A ground-state bootstrap for a spin-½ chain of period two with XX, ZX, ZZ, X and Z terms

Each cell n ∈ ℤ has two spins ½, with Pauli matrices (Xₙ, Yₙ, Zₙ) and (X′ₙ, Y′ₙ, Z′ₙ), and

H = Σₙ [X′ₙXₙ₊₁ − 0.5 (Z′ₙXₙ₊₁ + ZₙZ′ₙ) + X′ₙ + 0.25 Z′ₙ].

Without a trial state, bound ⟨ZₙZ′ₙ⟩ and the energy per cell, e, in every translation-invariant ground state.

Bounds are rounded outwards (lower ones down, upper ones up). Widths and percentages come from the printed bounds.

A ground state is stationary and no local operator A can lower its energy, so ⟨[H, A]⟩ = 0 and ⟨A†[H, A]⟩ ≥ 0. For example,

[H, Xₙ] = 2i(−0.5YₙZ′ₙ),
[H, Zₙ] = 2i(−X′ₙ₋₁Yₙ + 0.5Z′ₙ₋₁Yₙ),
[H, X′ₙ] = 2i(0.25Y′ₙ − 0.5ZₙY′ₙ − 0.5Y′ₙXₙ₊₁),
[H, Z′ₙ] = 2i(−Y′ₙ − Y′ₙXₙ₊₁).

A semidefinite program over locally translation-invariant density matrices on four spins (ordered 1, 1′, 2, …) gives only ⟨ZₙZ′ₙ⟩ ≥ −1. Each line adds one equation, or the real part of one inequality, rescaled and with its strings translated to the origin. It was picked for its gain and brevity, from up to 12 violated ones tried at that step. Its value at the previous optimum and the program's new bound follow.
- A = Z₂ + 2iX′₁Y₂: ⟨2Z′₁ − 8Z₁Z′₁ + 10X′₁X₂ − Z′₁X₂⟩ ≤ −8 (was 8.00), and now ⟨ZₙZ′ₙ⟩ ≥ −0.261.
- A = Y′₁Y₂ + 2iY′₁Z₂ + Z′₁Z₂: ⟨8X₁ − 24X′₁ − 5Z′₁ + 12Z₁Z′₁ + 16X′₁X₂ + 6Z′₁X₂ − 8Z₁Z′₁X₂⟩ ≥ 16 (was −32.30), and now ⟨ZₙZ′ₙ⟩ ≥ −0.163.
- A = Z₁Y′₁: ⟨2X′₁ − Z₁X′₁ + 4Z₁Z′₁ + 2Z₁X′₁X₂ + 4Z₁Z′₁X₂ − 4X′₁Y₂Y′₂ + 2Z′₁Y₂Y′₂⟩ = 0 (was −4.36), and now ⟨ZₙZ′ₙ⟩ ≥ −0.009.
- A = Z₂ + 2iX′₁Y₂ − X′₁Z₂: ⟨8X₁ + 16X′₁ − 5Z′₁ + 18Z₁Z′₁ − 24X′₁X₂ + 6Z′₁X₂ − 8Z₁Z′₁X₂⟩ ≥ 16 (was 9.60), and now ⟨ZₙZ′ₙ⟩ ≥ 0.096.

Starting afresh from ⟨ZₙZ′ₙ⟩ ≤ 1:
- A = Z₂ − 2iY′₁Z₂ − 2Z′₁Z₂: ⟨4X₁ + 17X′₁ − 2Z′₁ − 2Z₁X′₁ − 4Z₁Z′₁ + 4X′₁X₂ − Z′₁X₂⟩ ≤ −16 (was −4.00), and now ⟨ZₙZ′ₙ⟩ ≤ 0.706.
- A = Y₂ + 2iZ₂ − X′₁Y₂: ⟨8X₁ + 16X′₁ − 9Z′₁ + 6Z₁Z′₁ − 24X′₁X₂ + 10Z′₁X₂ − 4X′₁Z₂Z′₂⟩ ≥ 16 (was −15.42), and now ⟨ZₙZ′ₙ⟩ ≤ 0.558.
- A = Z₁Y′₁: ⟨2X′₁ − Z₁X′₁ + 4Z₁Z′₁ + 2Z₁X′₁X₂ + 4Z₁Z′₁X₂ − 4X′₁Y₂Y′₂ + 2Z′₁Y₂Y′₂⟩ = 0 (was 3.80), and now ⟨ZₙZ′ₙ⟩ ≤ 0.396.
- A = Y′₁Z₂ − iZ′₁Z₂: ⟨8X′₁ + Z′₁ − 2Z₁Z′₁ − 2Z′₁X₂⟩ ≤ −8 (was −7.71), and now ⟨ZₙZ′ₙ⟩ ≤ 0.375.

Starting afresh from e ≤ 2.059:
- A = 2Y′₁ + Y′₁X₂ − 2iZ′₁X₂: ⟨48X₁ + 52X′₁ − 3Z′₁ − 20Z₁Z′₁ + 52X′₁X₂ − 6Z′₁X₂ − 8Z₁Z′₁X₂ − 8X′₁Z₂Z′₂⟩ ≤ −48 (was 155.29), and now e ≤ 0.483.
- A = Z₂ + iY′₁Z₂ + Z′₁Z₂: ⟨4X₁ − 7X′₁ − 5Z′₁ − 2Z₁X′₁ + 2Z₁Z′₁ − 2X′₁X₂ + 8Z′₁X₂⟩ ≥ 8 (was −16.13), and now e ≤ −0.364.
- A = 2Z₂ + 2iX′₁Y₂ − X′₁Z₂: ⟨16X₁ + 16X′₁ − 5Z′₁ + 18Z₁Z′₁ − 36X′₁X₂ + 12Z′₁X₂ − 8Z₁Z′₁X₂⟩ ≥ 32 (was −50.34), and now e ≤ −0.964.

The state may be averaged over complex conjugation and over the Pauli strings that commute with H, which settles many equations. With the remaining ones that fit the window (for single strings A within it), and the inequalities of all A on k adjacent spins, the bounds are as follows. Widths are those of e, relative to the estimate |e| ≈ 2.05836 from the trial state below.

spins | k | equations | ⟨ZₙZ′ₙ⟩ | e | width / |e| | time
3 | 1 | 5 | −0.001 to 0.802 | −2.066 to −0.805 | 61% | 0.07 s
4 | 2 | 15 | 0.169 to 0.208 | −2.059 to −2.017 | 2.0% | 0.2 s
5 | 3 | 116 | 0.17107 to 0.17111 | −2.05837 to −2.05835 | 0.00097% | 4 s

A matrix-product state of bond dimension 8 has ⟨ZₙZ′ₙ⟩ = 0.1711 and proves e ≤ −2.05836. On five spins:

conditions | ⟨ZₙZ′ₙ⟩
equations only | −0.778 to 0.778
equations, k = 1 | 0.052 to 0.538
equations, k = 2 | 0.1703 to 0.1733
equations, k = 3 | 0.17107 to 0.17111
e ≤ −2.05836 only | 0.1686 to 0.1737
equations, k = 3, e ≤ −2.05836 | 0.17107 to 0.17111

Without a trial state, the best bounds are 0.17107 ≤ ⟨ZₙZ′ₙ⟩ ≤ 0.17111 and −2.05837 ≤ e ≤ −2.05835. They come from the first table's row for five spins. The programs' certificates are not printed.